Testing whether energies add for a quartic single well

(a) A particle on the line has H = −d²/dx² + V with V = x⁴/4 + 9x² − x/4 (ħ²/2m = 1). E₀ is its lowest energy. Let e₁ and e₂ be the corresponding energies with V replaced by V₁ = x⁴/4 and by V₂ = 9x² − x/4. Prove or refute the claim E₀ ≥ e₁ + e₂.
(b) As in (a), with V = x⁴ + 9x² − x/4, V₁ = x⁴/2 − x/4 and V₂ = x⁴/2 + 9x².

Bounds are rounded outwards (lower ones down, upper ones up). Percentages and bounds on e₁ + e₂ come from the rounded numbers as printed.

(a) Adding the two Hamiltonians counts the kinetic energy twice, so the claim is not automatic. For real W(x), integrating ‖ψ′ + Wψ‖² by parts gives H = A†A + U, with A = d/dx + W and U = V + W′ − W². As A†A ≥ 0, H ≥ inf U, and a number lies under U if the difference can be written with no negative term.

For V₁. With W = ax, U = x⁴/4 − a²x² + a, and inf U is largest near a = 0.630. For W = 2x/3,
  W′ = 2/3 and W² = 4x²/9
  U = x⁴/4 − 4x²/9 + 2/3
  U − 38/81 = x⁴/4 − 4x²/9 + 16/81 = (1/4)(x² − 8/9)² ≥ 0
so e₁ ≥ 38/81 > 0.46.

For V₂. With W = ax, U = (9 − a²)x² − x/4 + a, and inf U is largest near a = 2.95. For W = 23x/8,
  W′ = 23/8 and W² = 529x²/64
  U = 47x²/64 − x/4 + 23/8
  U − 17/6 = 47x²/64 − x/4 + 1/24 = (3/8)(x − 1/3)² + 23x²/64 ≥ 0
so e₂ ≥ 17/6 > 2.83.

For V. Take ψ = φ = e^(−3x²/2), so that ψ′/φ = −3x. Averaging over the normalized φ², x is Gaussian with mean 0 and variance 1/6, so ⟨x⟩ = 0, ⟨x²⟩ = 1/6 and ⟨x⁴⟩ = 1/12. Then
  kinetic = ⟨9x²⟩ = 3/2
  potential = ⟨x⁴/4 + 9x² − x/4⟩ = 1/48 + 3/2 = 73/48
and E₀ ≤ 3/2 + 73/48 = 145/48 < 3.03.

So E₀ ≤ 3.03 < 3.29 ≤ e₁ + e₂, and the claim is false. Numerically (uncertified) e₁ ≈ 0.668, e₂ ≈ 2.998 and E₀ ≈ 3.019, so the sum is off by 21% of the zero-point energy (3.02).

(b) For V₁. With W = bx + a, U = x⁴/2 − b²x² − (2ab + 1/4)x + b − a², and inf U is largest near a = −0.154 and b = 0.809. For W = 4x/5 − 3/20,
  W′ = 4/5 and W² = 16x²/25 − 6x/25 + 9/400
  U = x⁴/2 − 16x²/25 − x/100 + 311/400
  U − 9/16 = x⁴/2 − 16x²/25 − x/100 + 43/200 = (1/2)(x² − 13/20)² + (1/100)(x − 1/2)² + 1/800 ≥ 0
so e₁ ≥ 9/16 > 0.56.

For V₂. With W = ax, U = x⁴/2 + (9 − a²)x² + a, and inf U is largest near a = 3.03. For W = 3x,
  W′ = 3 and W² = 9x²
  U = x⁴/2 + 3
  U − 3 = x⁴/2 ≥ 0
so e₂ ≥ 3.

For V. Take ψ = φ = e^(−3x²/2), so that ψ′/φ = −3x. Averaging over the normalized φ², x is Gaussian with mean 0 and variance 1/6, so ⟨x⟩ = 0, ⟨x²⟩ = 1/6 and ⟨x⁴⟩ = 1/12. Then
  kinetic = ⟨9x²⟩ = 3/2
  potential = ⟨x⁴ + 9x² − x/4⟩ = 1/12 + 3/2 = 19/12
and E₀ ≤ 3/2 + 19/12 = 37/12 < 3.09.

So E₀ ≤ 3.09 < 3.56 ≤ e₁ + e₂, and the claim is false. Numerically (uncertified) e₁ ≈ 0.829, e₂ ≈ 3.040 and E₀ ≈ 3.077, so the sum is off by 26% of the zero-point energy (3.08).